A lower bound worked in full for triplet SbCl at 4.7 Å, (4e, 4o)

The bond is stretched from 2.37 to 4.7 Å. H is the Coulomb Hamiltonian of 4 electrons in the 4 natural orbitals of a ³A₂ CASSCF/def2-SVP (core potential on Sb) solution, with 18 inner orbitals (9 a₁, 1 a₂, 4 b₁, 4 b₂) kept full.

Orbitals (C2v labels; main atomic weights):
1 (a₁): σ; Cl 3p 52%, Sb 5p 48%
2 (b₁), 3 (b₂): Sb 5pπ
4 (a₁): σ*; Sb 5p 52%, Cl 3p 48%

With E_pq = Σ_σ a†_pσ a_qσ, and leaving out the constant energy of the nuclei and inner orbitals, H = Σ h_pq E_pq + ½ Σ (pq|rs)(E_pq E_rs − δ_qr E_ps). The integrals below, rounded to whole millihartrees (mEh), define this finite model, whose lower bounds say nothing about the continuum. Those not related to them by permutation symmetry are zero.
h₁₁ = −965, h₂₂ = −1009, h₃₃ = −1009, h₄₄ = −956, h₁₄ = 58
(11|11) = 282, (22|22) = 342, (33|33) = 342, (44|44) = 281, (11|22) = 203, (11|33) = 203, (11|44) = 281, (22|33) = 302, (22|44) = 210, (33|44) = 210
(12|12) = 10, (13|13) = 10, (14|14) = 160, (23|23) = 20, (24|24) = 11, (34|34) = 11
(11|14) = 54, (12|24) = −10, (13|34) = −10, (14|22) = −95, (14|33) = −95, (14|44) = 46

Enclose its lowest triplet energy E by a trial state and a certificate short enough to check.

Energy bounds are rounded outwards (lower ones down, upper ones up), and floors on eigenvalues and the certificate's constant are rounded down. Gaps come from the printed energies.

The determinant Φ with occupations |2110⟩ and parallel open spins has E₀ = 2h₁₁ + h₂₂ + h₃₃ + (11|11) + 2(11|22) + 2(11|33) + (22|33) − (12|12) − (13|13) − (23|23) = −2592. These orthogonal functions have its spin:
E₄₁²Φ/2, with coupling to Φ (14|14) = 160, lies −2h₁₁ + 2h₄₄ − (11|11) + (44|44) − 2(11|22) − 2(11|33) + 2(22|44) + 2(33|44) + (12|12) + (13|13) − (24|24) − (34|34) = 43 above it
E₄₂E₂₁Φ, with squared norm 2 and coupling to Φ h₁₄ + (11|14) + (12|24) + (14|22) + (14|33) = −88
E₃₁E₄₃Φ, with squared norm 2 and coupling to Φ −h₁₄ − (11|14) + (12|24) + 2(13|34) − (14|22) − (14|33) = 48
On Φ and these, H − E₀ has the lower triangle [0; 160, 43; −88, −56, −75; 48, 96, −159, −79]. The coefficients 1, −0.88, 0.46, 0.46 give E ≤ −2592 − 417.36/2.6208 ≤ −2751.24. Full CI, which is numerically exact, gives E ≤ −2751.250, so the correlation energy E₀ − E is 159.250 mEh.

On 4 electrons, H is a sum over pairs of K = (h + h′)/3 + v, where h and h′ act on the pair's two electrons and v is their repulsion. A triplet has on average 2 singlet and 4 triplet pairs. Each costs at least K's lowest eigenvalue for its spin (the D condition). The normalized pair 11 has 2×(−965)/3 + 282 = −361.3, and 12 has (−965 − 1009)/3 + 203 ± 10. Here are K's blocks, as rounded lower triangles, each with a floor on its eigenvalues that was proved by exact elimination.
Singlet 11, 14, 22, 33, 44: [−361.3; 103.7, −199.3; 10.0, −14.1, −330.7; 10.0, −14.1, 20.0, −330.7; 160.0, 92.4, 11.0, 11.0, −356.3] ≥ −519.2
Singlet 12, 24: [−445.0; −85.7, −434.0] ≥ −525.4
Singlet 13, 34: [−445.0; −85.7, −434.0] ≥ −525.4
Singlet 23: at least −350.7
Triplet 12, 24: [−465.0; 65.7, −456.0] ≥ −526.4
Triplet 13, 34: [−465.0; 65.7, −456.0] ≥ −526.4
Triplet 14: at least −519.4
Triplet 23: at least −390.7
So E ≥ −2×525.4 − 4×526.4 = −3156.4, a gap of 254% of the correlation energy.

Holes give the Q condition. The full shell has the Fock elements F₁₁ = −965 + 282 + 2×203 − 10 + 2×203 − 10 + 2×281 − 160 = 511, F₂₂ = −1009 + 342 + 2×203 − 10 + 2×302 − 20 + 2×210 − 11 = 722, F₃₃ = −1009 + 342 + 2×203 − 10 + 2×302 − 20 + 2×210 − 11 = 722, F₄₄ = −956 + 281 + 2×281 − 160 + 2×210 − 11 + 2×210 − 11 = 545 and F₁₄ = −202, and the energy tr(h + F) = −1439. Its 4 holes have −F for h and the same repulsion, and form 2 singlet and 4 triplet pairs.
Singlet 11, 14, 22, 33, 44: [−58.7; 171.6, 89.0; 10.0, −14.1, −139.3; 10.0, −14.1, 20.0, −139.3; 160.0, 160.3, 11.0, 11.0, −82.3] ≥ −231.0
Singlet 12, 24: [−198.0; −37.7, −201.3] ≥ −237.4
Singlet 13, 34: [−198.0; −37.7, −201.3] ≥ −237.4
Singlet 23: at least −159.4
Triplet 12, 24: [−218.0; 17.7, −223.3] ≥ −238.6
Triplet 13, 34: [−218.0; 17.7, −223.3] ≥ −238.6
Triplet 14: −231.0
Triplet 23: at least −199.4
So E ≥ −1439 − 2×237.4 − 4×238.6 = −2868.2, a gap of 73%.

Subtracting squares first does better. Let γ_pq = ⟨E_pq⟩ and Γ_pq,rs = Σ_στ ⟨a†_pσ a†_qτ a_sτ a_rσ⟩ = Γ_qp,sr = Γ_rs,pq in a real state, so that ⟨H⟩ = Σ h_pq γ_pq + ½ Σ (pr|qs) Γ_pq,rs. ‖B‖² is ⟨B†B⟩ summed over any spin components, and P†_pq = a†_p↑a†_q↓ + a†_q↑a†_p↓ (one term if p = q).
s₁ = ‖P†₁₁ + 0.89P†₁₄ + 0.88P†₄₄‖² = 3.3586 − 1.7921γ₁₁ − 1.5665γ₄₄ − 3.3464γ₁₄ + 0.5Γ₁₁,₁₁ + 0.7921Γ₁₄,₁₄ + 0.7921Γ₁₄,₄₁ + 0.3872Γ₄₄,₄₄ + 1.78Γ₁₁,₁₄ + 0.88Γ₁₁,₄₄ + 1.5664Γ₁₄,₄₄
s₂ = ‖E₂₂ + E₃₃ − E₁₁ − E₄₄‖² = γ₁₁ + γ₂₂ + γ₃₃ + γ₄₄ + Γ₁₁,₁₁ − 2Γ₁₂,₁₂ − 2Γ₁₃,₁₃ + 2Γ₁₄,₁₄ + Γ₂₂,₂₂ + 2Γ₂₃,₂₃ − 2Γ₂₄,₂₄ + Γ₃₃,₃₃ − 2Γ₃₄,₃₄ + Γ₄₄,₄₄
s₃ = ‖E₃₃ − E₂₂‖² = γ₂₂ + γ₃₃ + Γ₂₂,₂₂ − 2Γ₂₃,₂₃ + Γ₃₃,₃₃
s₄ = ‖P†₁₄ − 0.5P†₁₁ − 0.44P†₄₄‖² = 2.4436 − 1.25γ₁₁ − 1.1936γ₄₄ + 1.88γ₁₄ + 0.125Γ₁₁,₁₁ + Γ₁₄,₁₄ + Γ₁₄,₄₁ + 0.0968Γ₄₄,₄₄ − Γ₁₁,₁₄ + 0.22Γ₁₁,₄₄ − 0.88Γ₁₄,₄₄

In ⟨H⟩ − 119.2s₁ − 2.1s₂ − 3.8s₃ − 2.6s₄, these coefficients change:
constant: −3.3586×119.2 − 2.4436×2.6 ≥ −406.7
γ₁₁: −965 + 1.7921×119.2 − 2.1 + 1.25×2.6 ≈ −750.23
γ₂₂: −1009 − 2.1 − 3.8 = −1014.9
γ₃₃: −1009 − 2.1 − 3.8 = −1014.9
γ₄₄: −956 + 1.5665×119.2 − 2.1 + 1.1936×2.6 ≈ −768.27
γ₁₄: 116 + 3.3464×119.2 − 1.88×2.6 ≈ 510
Γ₁₁,₁₁: 141 − 0.5×119.2 − 2.1 − 0.125×2.6 ≈ 78.98
Γ₁₂,₁₂: 203 + 2×2.1 = 207.2
Γ₁₃,₁₃: 203 + 2×2.1 = 207.2
Γ₁₄,₁₄: 281 − 0.7921×119.2 − 2×2.1 − 2.6 ≈ 179.78
Γ₁₄,₄₁: 160 − 0.7921×119.2 − 2.6 ≈ 62.98
Γ₂₂,₂₂: 171 − 2.1 − 3.8 = 165.1
Γ₂₃,₂₃: 302 − 2×2.1 + 2×3.8 = 305.4
Γ₂₄,₂₄: 210 + 2×2.1 = 214.2
Γ₃₃,₃₃: 171 − 2.1 − 3.8 = 165.1
Γ₃₄,₃₄: 210 + 2×2.1 = 214.2
Γ₄₄,₄₄: 140.5 − 0.3872×119.2 − 2.1 − 0.0968×2.6 ≈ 91.99
Γ₁₁,₁₄: 108 − 1.78×119.2 + 2.6 ≈ −101.58
Γ₁₁,₄₄: 160 − 0.88×119.2 − 0.22×2.6 ≈ 54.53
Γ₁₄,₄₄: 92 − 1.5664×119.2 + 0.88×2.6 ≈ −92.43
Sharing each, unrounded, among its equal moments gives new integrals, and a new K.
Singlet 11, 14, 22, 33, 44: [−342.20; 48.38, −263.40; 10.00, −14.14, −346.40; 10.00, −14.14, 20.00, −346.40; 54.53, 54.85, 11.00, 11.00, −328.19] ≥ −390.19
Singlet 12, 24: [−371.18; −20.00, −369.19] ≥ −390.21
Singlet 13, 34: [−371.18; −20.00, −369.19] ≥ −390.21
Singlet 23: −351.20
Triplet 12, 24: [−391.18; 0.00, −391.19] ≥ −391.19
Triplet 13, 34: [−391.18; 0.00, −391.19] ≥ −391.19
Triplet 14: at least −389.37
Triplet 23: −391.20
So E ≥ −406.7 − 2×390.21 − 4×391.20 = −2751.92, a gap of 0.42%, and with the short trial state −2751.92 ≤ E ≤ −2751.24.

What each square buys, with the weights optimized afresh each time:
square | E ≥ with those up to it | E ≥ with all but it
s₁ | −2761.4 | −3144
s₂ | −2753.4 | −2761.1
s₃ | −2752.1 | −2753.4
s₄ | −2751.9 | −2752.1

A semidefinite program over all squares of aa, a†a† and a†a (DQG) certifies −2751.777 (a gap of 0.33%, in 0.04 s). Adding T1 and T2′, the sums of two squares of cubic operators whose three-electron terms cancel, gives −2751.251 (exact but for rounding).